Raising a 2-RDM bound without knowing the answer: 8 electrons in 8 orbitals of the molecule C=COF with its C1–C2 bond stretched to 2.40 Å

The molecule C₂H₃FO (SMILES C=COF, with its heavy atoms numbered from the left), with its C1–C2 bond stretched from 1.32 to 2.40 Å. It lies in the xy plane. Bond lengths in Å: C1–H5 1.07; C2–H7 1.08. We keep 8 electrons in 8 atom-centred combinations of RHF/cc-pVDZ orbitals, and freeze the other 24. They are 1 = sp(C2), 2 = sp(C2→H7), 3 = s(H7), 4 = sp(C1→H5), 5 = s(H5), 6 = pz(C1), 7 = pz(C2), 8 = p(C1).

H = Σ h_pq E_pq + ½ Σ (pq|rs)(E_pq E_rs − δ_qr E_ps), where E_pq = a_p†a_q + b_p†b_q, and a and b annihilate up and down electrons. Our bounds are for this finite model, defined by these rounded integrals, with h_pq = h_qp, (pq|rs) = (qp|rs) = (rs|pq) and all others zero. Repulsion integrals under 3 were replaced by their mean field. All energies are in millihartree.
h11 = −2981, h22 = −2909, h33 = −2251, h44 = −2966, h55 = −2269, h66 = −2572, h77 = −2585, h88 = −2822, h12 = −139, h13 = −113, h14 = −1, h15 = −16, h18 = 63, h23 = −417, h24 = −3, h25 = 6, h28 = −4, h34 = 3, h35 = −12, h38 = 24, h45 = −425, h48 = 129, h58 = −49, h67 = 12
(11|11) = 678, (11|22) = 554, (11|33) = 338, (11|44) = 254, (11|55) = 190, (11|66) = 250, (11|77) = 540, (11|88) = 306, (22|22) = 822, (22|33) = 507, (22|44) = 199, (22|55) = 160, (22|66) = 197, (22|77) = 590, (22|88) = 230, (33|33) = 798, (33|44) = 165, (33|55) = 142, (33|66) = 160, (33|77) = 366, (33|88) = 179, (44|44) = 814, (44|55) = 502, (44|66) = 560, (44|77) = 203, (44|88) = 611, (55|55) = 797, (55|66) = 366, (55|77) = 161, (55|88) = 370, (66|66) = 524, (66|77) = 204, (66|88) = 517, (77|77) = 575, (77|88) = 237, (88|88) = 655
(12|12) = 43, (13|13) = 12, (17|17) = 73, (18|18) = 6, (23|23) = 17, (27|27) = 60, (37|37) = 4, (45|45) = 13, (46|46) = 70, (48|48) = 73, (56|56) = 7, (58|58) = 9, (68|68) = 33
(11|13) = 34, (11|14) = −7, (11|23) = −21, (11|48) = −26, (11|58) = −12, (11|67) = −7, (22|12) = 36, (22|14) = −6, (22|18) = 9, (22|23) = 11, (22|25) = 4, (22|28) = −11, (22|48) = −18, (22|58) = −8, (22|67) = −16, (33|12) = 27, (33|13) = −46, (33|23) = 32, (33|28) = −7, (33|38) = 5, (33|48) = −14, (33|58) = −5, (33|67) = −6, (44|13) = 10, (44|18) = 24, (44|23) = −3, (44|24) = −3, (44|34) = 3, (44|45) = 7, (44|48) = 5, (44|58) = 4, (44|67) = −6, (55|12) = 3, (55|13) = 6, (55|15) = −7, (55|18) = 11, (55|45) = 17, (55|48) = 24, (55|58) = 34, (66|13) = 11, (66|18) = 13, (66|23) = −4, (66|45) = −3, (66|48) = 5, (66|58) = −8, (66|67) = −3, (77|12) = 16, (77|13) = 14, (77|14) = −6, (77|18) = 5, (77|23) = −9, (77|28) = −6, (77|48) = −18, (77|58) = −8, (77|67) = −13, (88|12) = −4, (88|13) = 15, (88|18) = 14, (88|23) = −5, (88|28) = 3, (88|45) = −10, (88|48) = −17, (88|58) = −18, (88|67) = −3
(12|13) = −9, (12|23) = 6, (13|23) = −6, (14|48) = 7, (17|27) = 36, (17|37) = 4, (17|46) = 5, (17|68) = −6, (18|48) = 5, (26|27) = −3, (45|48) = 3, (45|58) = 5, (46|56) = 7, (46|68) = −13, (48|58) = 3

We want a good lower bound on the energy E of the lowest singlet, and will compare with a trial state only at the end. The variational 2-RDM (two-electron reduced density matrix) lower bound, or bootstrap, is a semidefinite program. Its unknowns are the one- and two-body moments (expectation values), and it minimizes ⟨H⟩ under conditions that the true state meets. The moments that it finds, the minimizer, need not be those of any state. They can be taken real, and averaged over spin rotations and the changes of orbitals' signs that leave H unchanged. We start with the sum rules ⟨N⟩ = 8, ⟨E_pq N⟩ = 8⟨E_pq⟩ and ⟨S²⟩ = 0, and with ⟨O†O⟩ ≥ 0 for every O that removes two electrons (the P condition), adds two (Q) or moves one (G). At each step we try further conditions, going on to larger ones, up to a limit, if none gains much. We shortlist them by their results, and from that list keep the cheapest that gains at least half as much as the best.

For orbital 1, say, α1 = a1†a1, β1 = b1†b1, α1′ = 1 − α1, n1 = E11, m1 = 2 − n1, q1 = n1 − 1, S1 is its spin, and s1 projects on single occupation. Numbers are computed in floating point unless they are called proved. Proved bounds are rounded outwards. Unproved energies and gains can be off by 1 in their last digit, as we round them so that they add up. Working uses the printed numbers, an expectation value given without working uses the unrounded moments, and a 0 may be a small number rounded.

Step 1. P, Q and G give −14188.405. We show a few of the moments, rounded, in units of 10⁻⁴.
moment | meaning | minimizer
q1 | excess electrons in sp(C2) | 2499
q8 | excess electrons in p(C1) | −2040
q7 | excess electrons in pz(C2) | −1743
q4q5 | excess electrons in sp(C1→H5) times excess electrons in s(H5) | −4057
q2q3 | excess electrons in sp(C2→H7) times excess electrons in s(H7) | −3958
q1q8 | excess electrons in sp(C2) times excess electrons in p(C1) | −3212
S6·S7 | spin correlation of pz(C1) and pz(C2) | −5463
S1·S8 | spin correlation of sp(C2) and p(C1) | −4312
S2·S3 | spin correlation of sp(C2→H7) and s(H7) | −4266
E54 | an electron from sp(C1→H5) to s(H5) | 9513
E32 | an electron from sp(C2→H7) to s(H7) | 9498
E81E76 | electrons from sp(C2) to p(C1) and from pz(C1) to pz(C2) | −8417

Erdahl's T1 condition is ⟨O†O + OO†⟩ ≥ 0 for any sum O of products of three annihilators. The three-body terms cancel. T2 is like T1, but for products of a creator followed by two annihilators. The negative eigenvalues of the whole T1 matrix, over spin orbitals, add up to −6487 in those units, with most weight on products of the orbitals 178 (5%), 237 (5%), 667 (4%) and 168 (4%). Those of T2 add up to −29807, led by 6†17 (2%), 6†18 (2%), 7†68 (2%) and 7†18 (2%).

To find the numbered tests, we scan thousands of simple inequalities at the minimizer, and pick a few that it breaks, favouring short ones with a large estimated gain.

(1) X = −q6 − q7, or 2 less the electrons in pz(C1) and pz(C2), takes integer values, so X² ≥ X.
⟨X⟩ = ⟨−q6 − q7⟩ = −1425 − (−1743) = 318
⟨X²⟩ = ⟨2 − s6 − s7 + 2 q6q7⟩ = 20000 − 7955 − 7838 + 2(−2068) = 71
⟨½X(X − 1)⟩ = ½(71) − ½(318) = −123.5, which is impossible.

(2) This tests the amplitude for moving an electron from pz(C1) to pz(C2) with the T1 operators u = a6b6a7, v = a6a7b7 and w = a7a8b8, writing (u,v) for ⟨u†v + vu†⟩.
(u,u) = ⟨α6β6α7 + α6′β6′α7′⟩ = ⟨½ − ½ s6 + ½ q6q7⟩ = 5000 − ½(7955) + ½(−2068) = −11.5, which is already impossible
(v,v) = ⟨α6α7β7 + α6′α7′β7′⟩ = ⟨½ − ½ s7 + ½ q6q7⟩ = 5000 − ½(7838) + ½(−2068) = 47
(w,w) = ⟨α7α8β8 + α7′α8′β8′⟩ = ⟨½ − ½ s8 + ½ q7q8⟩ = 5000 − ½(6531) + ½(1568) = 2518.5
(u,v) = ⟨b7†b6 − b7†b6α6 − b7†b6α7⟩ = ⟨−½ E76n7 + ½ E76m6⟩ = −½(1401) + ½(1566) = 82.5
(u,w) = ⟨a8†b8†b6a6⟩ = ⟨½ E86²⟩ = ½(−648) = −324
(v,w) = ⟨−a8†b8†b7a6⟩ = ⟨−½ E86E87⟩ = −½(−294) = 147
For O = 8u − 5v + w, (O,O) = 64(−11.5) + 25(47) + 2518.5 − 80(82.5) + 16(−324) − 10(147) = −10296.5, which is impossible.

T2′ extends T2 by letting each of its two squares add its own single annihilators, on any of the same orbitals, to O. Braces limit O to some orbitals. Three sets in braces give the orbitals for each of O's three factors. Doublet or quartet limits O to that spin.
A condition's cost is its number of Lagrange multipliers: one for an equation or inequality, and r(r + 1)/2 for each spin block with r rows, which makes 6304 for P, Q and G. Its least eigenvalue is that of its matrix at the current minimizer, in the moments' units, with a row for each distinct product of operators. Its gain is the rise in the bound when we add it and solve again.
To search for good orbitals for a type of condition, we estimate the gains of many choices, solve with up to three of the most promising, and list the best. Other candidates may just take the orbitals of a numbered test. In all we solve with 11 conditions, and list 7.
condition | cost | least eigenvalue | gain
(2) alone | 1 | – | 0.467
(1) alone | 1 | – | 0.275
T1 on {6,7,8} | 37 | −117 | 0.486
quartet T2 on {6,7,8} | 45 | −84 | 0.234
T2′ on {1,2} | 81 | 454 | 0.000
T1 on {1,6,7,8} | 220 | −199 | 1.911
T2′ on {1,3,4,8}†{6,7}{6,7} | 416 | −198 | 0.904
We keep T1 on {1,6,7,8}, and the bound rises to −14186.494.

Step 2. From here on we mostly pick moments that have changed a lot, or that a test below depends on.
moment | meaning | last minimizer | minimizer
q1 | excess electrons in sp(C2) | 2499 | 2317
s7 | pz(C2) singly occupied | 7838 | 7971
q4q6 | excess electrons in sp(C1→H5) times excess electrons in pz(C1) | 244 | 179
S6·S8 | spin correlation of pz(C1) and p(C1) | 963 | 1071
E81 | an electron from sp(C2) to p(C1) | −7359 | −7436

The negative eigenvalues of T1 add up to −5634, led by 178 (6%), 237 (6%), 456 (5%) and 168 (5%). Those of T2 add up to −25343, led by 6†18 (2%), 7†18 (2%), 7†67 (2%) and 6†23 (2%).

(3) This tests the amplitude for moving an electron from sp(C1→H5) to p(C1) with the T1 operators u = a4a5b6, v = b4a5a6 and w = a5b6a8.
(u,u) = ⟨α4α5β6 + α4′α5′β6′⟩ = ⟨¼ + ¼ q4q5 + ¼ q4q6 + ¼ q5q6 + ⅓ S4·S5 − ⅓ S4·S6 − ⅓ S5·S6⟩ = 42
(v,v) = ⟨β4α5α6 + β4′α5′α6′⟩ = ⟨¼ + ¼ q4q5 + ¼ q4q6 + ¼ q5q6 − ⅓ S4·S5 − ⅓ S4·S6 + ⅓ S5·S6⟩ = 2573
(w,w) = ⟨α5β6α8 + α5′β6′α8′⟩ = ⟨¼ + ¼ q5q6 + ¼ q5q8 + ¼ q6q8 − ⅓ S5·S6 + ⅓ S5·S8 − ⅓ S6·S8⟩ = 1904
(u,v) = ⟨−a4†b6†b4a6⟩ = ⟨⅔ S4·S6⟩ = 328
(u,w) = ⟨−a8†a4 + a8†a4α5 + a8†a4β6⟩ = ⟨⅙ E84q5 + ⅓ E84q6 − ⅙ E54E85 + ⅙ E64E86⟩ = −286
(v,w) = ⟨−a8†b6†b4a6⟩ = ⟨−⅙ E84 − ⅙ E84q6 − ⅓ E64E86⟩ = −174
For O = 8u − v + w, (O,O) = 64(42) + 2573 + 1904 − 16(328) + 16(−286) − 2(−174) = −2311, which is impossible.

(4) X = −q2 − q3 − q6 − q7, or 4 less the electrons in sp(C2→H7), s(H7), pz(C1) and pz(C2), takes integer values, so X² ≥ X.
⟨X⟩ = ⟨−q2 − q3 − q6 − q7⟩ = −1076 − (−1383) − 1309 − (−1595) = 593
⟨X²⟩ = ⟨4 − s2 − s3 − s6 − s7 + 2 q2q3 + 2 q2q6 + 2 q2q7 + 2 q3q6 + 2 q3q7 + 2 q6q7⟩ = 40000 − 5836 − 5887 − 8021 − 7971 + 2(−3950) + 2(326) + 2(−405) + 2(−270) + 2(290) + 2(−1878) = 511
⟨½X(X − 1)⟩ = ½(511) − ½(593) = −41, which is impossible.

We can ask that a few orbitals have a positive reduced density matrix, with only the electron numbers and spins that the other orbitals can complete. Its higher moments are new unknowns, shared with any other condition on those orbitals. A density matrix has a row for each allowed state. Higher moments are chosen to make the least eigenvalue as large as possible, even where kept conditions share them.
We solve with 12 conditions, and list 8.
condition | cost | least eigenvalue | gain
(3) alone | 1 | – | 0.370
(4) alone | 1 | – | 0.042
T1 on {2,3}{1,2,3}{1,6,7} | 281 | −77 | 2.399
quartet T2 on {4,5,6,8} | 300 | −36 | 1.163
T2′ on {1,3,4,8}†{6,7}{6,7} | 416 | −4.1 | 0.001
density matrix of {2,3,6,7} | 945 | −0.99 | 0.937
T2′ on {1,2,3}†{2,7}{1,3,7} | 981 | −49 | 1.751
T2 on {2,3}†{1,2,7}{1,3,6,7} | 991 | −48 | 0.735
The last addition has cut the gain of T2′ on {1,3,4,8}†{6,7}{6,7} from 0.904 to 0.001. We keep T1 on {2,3}{1,2,3}{1,6,7}, and the bound rises to −14184.095.

Step 3.
moment | meaning | last minimizer | minimizer
q4q5 | excess electrons in sp(C1→H5) times excess electrons in s(H5) | −4038 | −4044
S1·S2 | spin correlation of sp(C2) and sp(C2→H7) | 80 | 45
S3·S8 | spin correlation of s(H7) and p(C1) | 14 | −20
S4·S6 | spin correlation of sp(C1→H5) and pz(C1) | 492 | 504
E32 | an electron from sp(C2→H7) to s(H7) | 9487 | 9493

The negative eigenvalues of T1 add up to −4484, led by 456 (6%), 178 (5%), 123 (5%) and 145 (3%). Those of T2 add up to −20420, led by 6†18 (2%), 7†67 (2%), 1†18 (1%) and 7†18 (1%).

(5) This tests the amplitude for moving an electron from sp(C1→H5) to p(C1) with the T1 operators u = a4a5b6, v = b4a5a6, w = a5b6a8 and x = a5a6b8.
(u,u) = ⟨α4α5β6 + α4′α5′β6′⟩ = ⟨¼ + ¼ q4q5 + ¼ q4q6 + ¼ q5q6 + ⅓ S4·S5 − ⅓ S4·S6 − ⅓ S5·S6⟩ = 50
(v,v) = ⟨β4α5α6 + β4′α5′α6′⟩ = ⟨¼ + ¼ q4q5 + ¼ q4q6 + ¼ q5q6 − ⅓ S4·S5 − ⅓ S4·S6 + ⅓ S5·S6⟩ = 2574
(w,w) = ⟨α5β6α8 + α5′β6′α8′⟩ = ⟨¼ + ¼ q5q6 + ¼ q5q8 + ¼ q6q8 − ⅓ S5·S6 + ⅓ S5·S8 − ⅓ S6·S8⟩ = 1915
(x,x) = ⟨α5α6β8 + α5′α6′β8′⟩ = ⟨¼ + ¼ q5q6 + ¼ q5q8 + ¼ q6q8 + ⅓ S5·S6 − ⅓ S5·S8 − ⅓ S6·S8⟩ = 1834
(u,v) = ⟨−a4†b6†b4a6⟩ = ⟨⅔ S4·S6⟩ = 336
(u,w) = ⟨−a8†a4 + a8†a4α5 + a8†a4β6⟩ = ⟨⅙ E84q5 + ⅓ E84q6 − ⅙ E54E85 + ⅙ E64E86⟩ = −289
(u,x) = ⟨−a6†b8†b6a4⟩ = ⟨−⅙ E84 − ⅙ E84q6 − ⅓ E64E86⟩ = −180
(v,w) = ⟨−a8†b6†b4a6⟩ = ⟨−⅙ E84 − ⅙ E84q6 − ⅓ E64E86⟩ = −180
(v,x) = ⟨−b8†b4 + b8†b4α5 + b8†b4α6⟩ = ⟨⅙ E84 + ⅓ E84q5 + ⅓ E84q6 + ⅙ E54E85 + ⅙ E64E86⟩ = 123
(w,x) = ⟨−a6†b8†b6a8⟩ = ⟨⅔ S6·S8⟩ = 687
For O = 17u − 2v + 2w + x, (O,O) = 289(50) + 4(2574) + 4(1915) + 1834 − 68(336) + 68(−289) + 34(−180) − 8(−180) − 4(123) + 4(687) = −10684, which is impossible.

Three-positivity is ⟨O†O⟩ ≥ 0 for every O with terms of degree one and three, with the three-body moments as new unknowns.
We solve with 12 conditions, and list 7.
condition | cost | least eigenvalue | gain
(5) with any coefficients | 10 | −36 | 0.390
T1 on {4,5,6,8} | 220 | −54 | 1.783
T2 on {4,5,8}†{4,5}{6,7} | 378 | −70 | 0.781
T2′ on {4,5,8} | 606 | −52 | 1.112
T2′ on {1,2,3}†{2,7}{1,3,7} | 981 | −15 | 0.441
three-positivity on {4,5,8} | 1094 | −35 | 1.356
T1 on {1,2,7}{1,3,8}{1,2,3,6} | 1299 | −71 | 2.303
We keep T1 on {4,5,6,8}, and the bound rises to −14182.312.

Step 4.
moment | meaning | last minimizer | minimizer
q1q2 | excess electrons in sp(C2) times excess electrons in sp(C2→H7) | −64 | −72
S4·S6 | spin correlation of sp(C1→H5) and pz(C1) | 504 | 431
S4·S7 | spin correlation of sp(C1→H5) and pz(C2) | −528 | −476
E54 | an electron from sp(C1→H5) to s(H5) | 9499 | 9509
E21E82 | electrons from sp(C2) to sp(C2→H7) and from sp(C2→H7) to p(C1) | 4271 | 4296

The negative eigenvalues of T1 add up to −4426, led by 123 (5%), 168 (5%), 457 (4%) and 178 (3%). Those of T2 add up to −19930, led by 7†18 (2%), 7†67 (2%), 6†23 (2%) and 6†18 (1%).

(6) This tests the amplitude for moving an electron from sp(C2) to p(C1) with the T1 operators u = b1a2a3, v = a2a3b8, w = a1b1a3 and x = a3a7b7.
(u,u) = ⟨β1α2α3 + β1′α2′α3′⟩ = ⟨¼ + ¼ q1q2 + ¼ q1q3 + ¼ q2q3 − ⅓ S1·S2 − ⅓ S1·S3 + ⅓ S2·S3⟩ = 29
(v,v) = ⟨α2α3β8 + α2′α3′β8′⟩ = ⟨¼ + ¼ q2q3 + ¼ q2q8 + ¼ q3q8 + ⅓ S2·S3 − ⅓ S2·S8 − ⅓ S3·S8⟩ = 171
(w,w) = ⟨α1β1α3 + α1′β1′α3′⟩ = ⟨½ − ½ s1 + ½ q1q3⟩ = 1590
(x,x) = ⟨α3α7β7 + α3′α7′β7′⟩ = ⟨½ − ½ s7 + ½ q3q7⟩ = 1153
(u,v) = ⟨−b8†b1 + b8†b1α2 + b8†b1α3⟩ = ⟨⅙ E81 + ⅓ E81q2 + ⅓ E81q3 + ⅙ E21E82 + ⅙ E31E83⟩ = 95
(u,w) = ⟨a2†a1 − a2†a1β1 − a2†a1α3⟩ = ⟨−⅙ E21 + ½ E21m1 − ⅙ E21q3 + ⅙ E31E23⟩ = 144
(u,x) = ⟨−a7†b7†b1a2⟩ = ⟨−½ E71E72⟩ = 136
(v,w) = ⟨−a2†b8†b1a1⟩ = ⟨−½ E21E81⟩ = 129
(v,x) = ⟨−a2†b8†b7a7⟩ = ⟨−½ E27E87⟩ = −18
(w,x) = ⟨a7†b7†b1a1⟩ = ⟨½ E71²⟩ = −197
For O = 10u − 4v − w − x, (O,O) = 100(29) + 16(171) + 1590 + 1153 − 80(95) − 20(144) − 20(136) + 8(129) + 8(−18) + 2(−197) = −4327, which is impossible.

We solve with 9 conditions, and list 5.
condition | cost | least eigenvalue | gain
(6) alone | 1 | – | 0.550
T2 on {1,2,3}†{1,6,7}{1,6,7} | 423 | −39 | 0.141
T1 on {1,2,3,7,8} | 875 | −78 | 2.261
quartet T2 on {1,2,3,7,8} | 1275 | −50 | 1.589
T1 on {1,2,3,7}{1,2,3,7}{2,6,7,8} | 1411 | −75 | 2.273
We keep T1 on {1,2,3,7,8}, and the bound rises to −14180.051.

Step 5.
moment | meaning | last minimizer | minimizer
q1q4 | excess electrons in sp(C2) times excess electrons in sp(C1→H5) | 578 | 530
S2·S6 | spin correlation of sp(C2→H7) and pz(C1) | −387 | −317
S3·S7 | spin correlation of s(H7) and pz(C2) | −425 | −339
S5·S8 | spin correlation of s(H5) and p(C1) | −341 | −349
E32 | an electron from sp(C2→H7) to s(H7) | 9493 | 9509

The negative eigenvalues of T1 add up to −3668, led by 457 (5%), 178 (4%), 168 (4%) and 458 (4%). Those of T2 add up to −17112, led by 7†67 (2%), 7†18 (2%), 6†18 (2%) and 6†17 (2%).

(7) This tests the amplitude for moving an electron from sp(C2) to p(C1) with the T1 operators u = a4a5a8 and v = a1a4a5.
(u,u) = ⟨α4α5α8 + α4′α5′α8′⟩ = ⟨¼ + ¼ q4q5 + ¼ q4q8 + ¼ q5q8 + ⅓ S4·S5 + ⅓ S4·S8 + ⅓ S5·S8⟩ = 0
(v,v) = ⟨α1α4α5 + α1′α4′α5′⟩ = ⟨¼ + ¼ q1q4 + ¼ q1q5 + ¼ q4q5 + ⅓ S1·S4 + ⅓ S1·S5 + ⅓ S4·S5⟩ = 39
(u,v) = ⟨−a8†a1 + a8†a1α4 + a8†a1α5⟩ = ⟨−⅙ E81 + ⅙ E81q4 + ⅙ E81q5 − ⅙ E41E84 − ⅙ E51E85⟩ = −25
For O = 3u + v, (O,O) = 9(0) + 39 + 6(−25) = −111, which is impossible.

We solve with 14 conditions, and list 10.
condition | cost | least eigenvalue | gain
(7) alone | 1 | – | 0.103
T1 on {1,4,5,8} | 220 | −38 | 0.702
T2 on {4,5}†{4,6,7}{5,6,7} | 484 | −27 | 0.104
T2′ on {1,6,8}†{6,7}{6,7,8} | 573 | −31 | 0.148
T2′ on {4,5,8} | 606 | −20 | 0.318
T1 on {1,2,3,7}{1,2,3,7}{2,6,7,8} | 1411 | −28 | 0.496
density matrices of {1,4,5,8} and {4,5,6,8} | 1890 | −1.5 | 3.261
T1 on {1,2,4,5,6,8} | 2695 | −75 | 1.947
T2 on {1,2,4,5,6,8}†{4,6,7}{5,6,7} | 4236 | −51 | 0.453
T2′ on {1,4,6,8}†{6,7,8}{1,4,6,7,8} | 5131 | −115 | 1.118
We keep the density matrices of {1,4,5,8} and {4,5,6,8}, and the bound rises to −14176.790.

We stop here, at our limit of five steps.

How much is still missing? The bound has risen by 11.615, while the sum of T2's negative eigenvalues, in units of 10⁻³, has gone from −2981 to −1488. But that sum can't see what T2 itself misses, so a small one doesn't mean a small gap. To know, we need an upper bound.
A configuration lists the number of electrons in each orbital. The upper bound comes from a trial state, here the lowest singlet eigenvector, at −14168.933. Its main configurations, with their weights rounded down, are 11111111 20.0%, 11120111 9.7%, 12011111 9.5%, 10211111 5.1%, 11102111 4.9%, 12020111 4.5%. So the gap was 19.472 and is now 7.857, with 60% of it closed.

These five additions cost 3486. Leaving out each addition in turn would lose 2.430, 0.567, 0.000, 1.910 and 3.261. So T1 on {4,5,6,8} could now be dropped. For comparison, P, Q and G would leave 5.319 with all of T1 at a cost of 15792, or 1.417 with all of T2′ at a cost of 164856.

For the conditions that we kept, the Lagrange multipliers write H as a constant plus terms with nonnegative expectation values (a sum-of-squares certificate, too long to print). Rounding them and the trial state, checking in exact arithmetic and rounding the result outwards proves −14176.790 ≤ E ≤ −14168.932.
Evaluating the certificate in the trial state shows where the remaining gap is, rounded so as to add up: 0.846 in P, 0.978 in Q, 3.247 in G, 0.889 in T1 on {1,6,7,8}, 0.379 in T1 on {2,3}{1,2,3}{1,6,7}, 1.214 in T1 on {1,2,3,7,8} and 0.304 in the density matrices of {1,4,5,8} and {4,5,6,8}. The other condition has under 0.001.